A one-dimensional mixture of one Bose gas and one Fermi gas with contact repulsion

Spinless particles fill an infinite line, with ħ = 1, total density 1 and pair potentials λc δ(x − x′). We bound the ground-state energy per particle, E, at λ = 0.05, 0.2, 1 and 10.

Species | Density | Mass | c with A | c with B
A (boson) | 0.8 | 1 | 5 | 1
B (fermion) | 0.2 | 1 | 1 | –

Bounds on E and e(γ) are rounded outwards (lower ones down, upper ones up). Gaps come from the printed numbers.

A Lieb–Liniger gas of density n, inverse mass μ and coupling g has the energy density μn³e(γ)/2, with γ = g/(μn). Here e rises from γ at weak coupling to π²/3, and is enclosed from its integral equation, at the unrounded γ. The lowest state of any symmetry is bosonic, so this is a lower bound for any set of species that share μ and g. Split H into such pieces, where the μ's of those that hold a species add to at most its 1/mass, and the g's of those that hold a pair to at most its λc. The pieces' energies add to a lower bound. Like fermions never meet, so their coupling counts as ∞.

λ | Piece | n | μ | g | γ | e(γ) ≥ | Energy
0.05 | AB | 1 | 0.13 | 0.05 | 0.385 | 0.292890 | 0.0190379
0.05 | A | 0.8 | 0.87 | 0.2 | 0.287 | 0.227299 | 0.0506240
0.05 | B | 0.2 | 0.87 | ∞ | ∞ | 3.28986 | 0.0114487
So E ≥ 0.08111.
0.2 | AB | 1 | 0.22 | 0.2 | 0.909 | 0.5938 | 0.06532
0.2 | A | 0.8 | 0.78 | 0.8 | 1.28 | 0.7699 | 0.15373
0.2 | B | 0.2 | 0.78 | ∞ | ∞ | 3.289 | 0.01026
So E ≥ 0.2293.
1 | AB | 1 | 0.29 | 1 | 3.45 | 1.463 | 0.2121
1 | A | 0.8 | 0.71 | 4 | 7.04 | 2.047 | 0.3721
1 | B | 0.2 | 0.71 | ∞ | ∞ | 3.289 | 0.0093
So E ≥ 0.593.
10 | AB | 1 | 0.91 | 10 | 11.0 | 2.376 | 1.0811
10 | A | 0.8 | 0.09 | 40 | 556 | 3.266 | 0.0752
10 | B | 0.2 | 0.09 | ∞ | ∞ | 3.289 | 0.0012
So E ≥ 1.157.

From above, a group of species shares one Lieb–Liniger wavefunction, with μ averaged over its particles and g over its pairs. Groups that overlap are independent, and add the mean field λc n n′ for each two of their species. Separate domains divide the line; n is then the density inside one, and its energy is weighted by its share.

λ | Group | Domain (share) | n | μ | g | γ | e(γ) ≤ | Energy
0.05 | A | 1 (1) | 0.8 | 1 | 0.25 | 0.313 | 0.24467 | 0.062636
0.05 | B | 1 (1) | 0.2 | 1 | ∞ | ∞ | 3.2899 | 0.013160
Mean field adds 0.008000, so E ≤ 0.08380.
0.2 | A | 1 (1) | 0.8 | 1 | 1 | 1.25 | 0.7559 | 0.19351
0.2 | B | 1 (1) | 0.2 | 1 | ∞ | ∞ | 3.290 | 0.01316
Mean field adds 0.03200, so E ≤ 0.2387.
1 | A | 1 (1) | 0.8 | 1 | 5 | 6.25 | 1.952 | 0.4997
1 | B | 1 (1) | 0.2 | 1 | ∞ | ∞ | 3.290 | 0.0132
Mean field adds 0.1600, so E ≤ 0.673.
10 | A | 1 (0.79) | 80/79 | 1 | 50 | 49.4 | 3.040 | 1.2470
10 | B | 2 (0.21) | 20/21 | 1 | ∞ | ∞ | 3.290 | 0.2984
So E ≤ 1.546.

Method | λ = 0.05 | λ = 0.2 | λ = 1 | λ = 10
E ≥, pieces of one species (0.01 s per λ) | 0.07578 | 0.2066 | 0.512 | 0.804
E ≥, pieces of up to two species (0.02 s) | 0.08111 | 0.2293 | 0.593 | 1.157
E ≤, all independent | 0.08380 | 0.2387 | 0.673 | 2.405
E ≤, one group | 1.64494 | 1.6450 | 1.645 | 1.645
E ≤, all apart | 0.18607 | 0.4370 | 0.992 | 1.546
E ≤, best grouping | 0.08380 | 0.2387 | 0.673 | 1.546
best gap/upper bound | 3.2% | 3.9% | 12% | 25%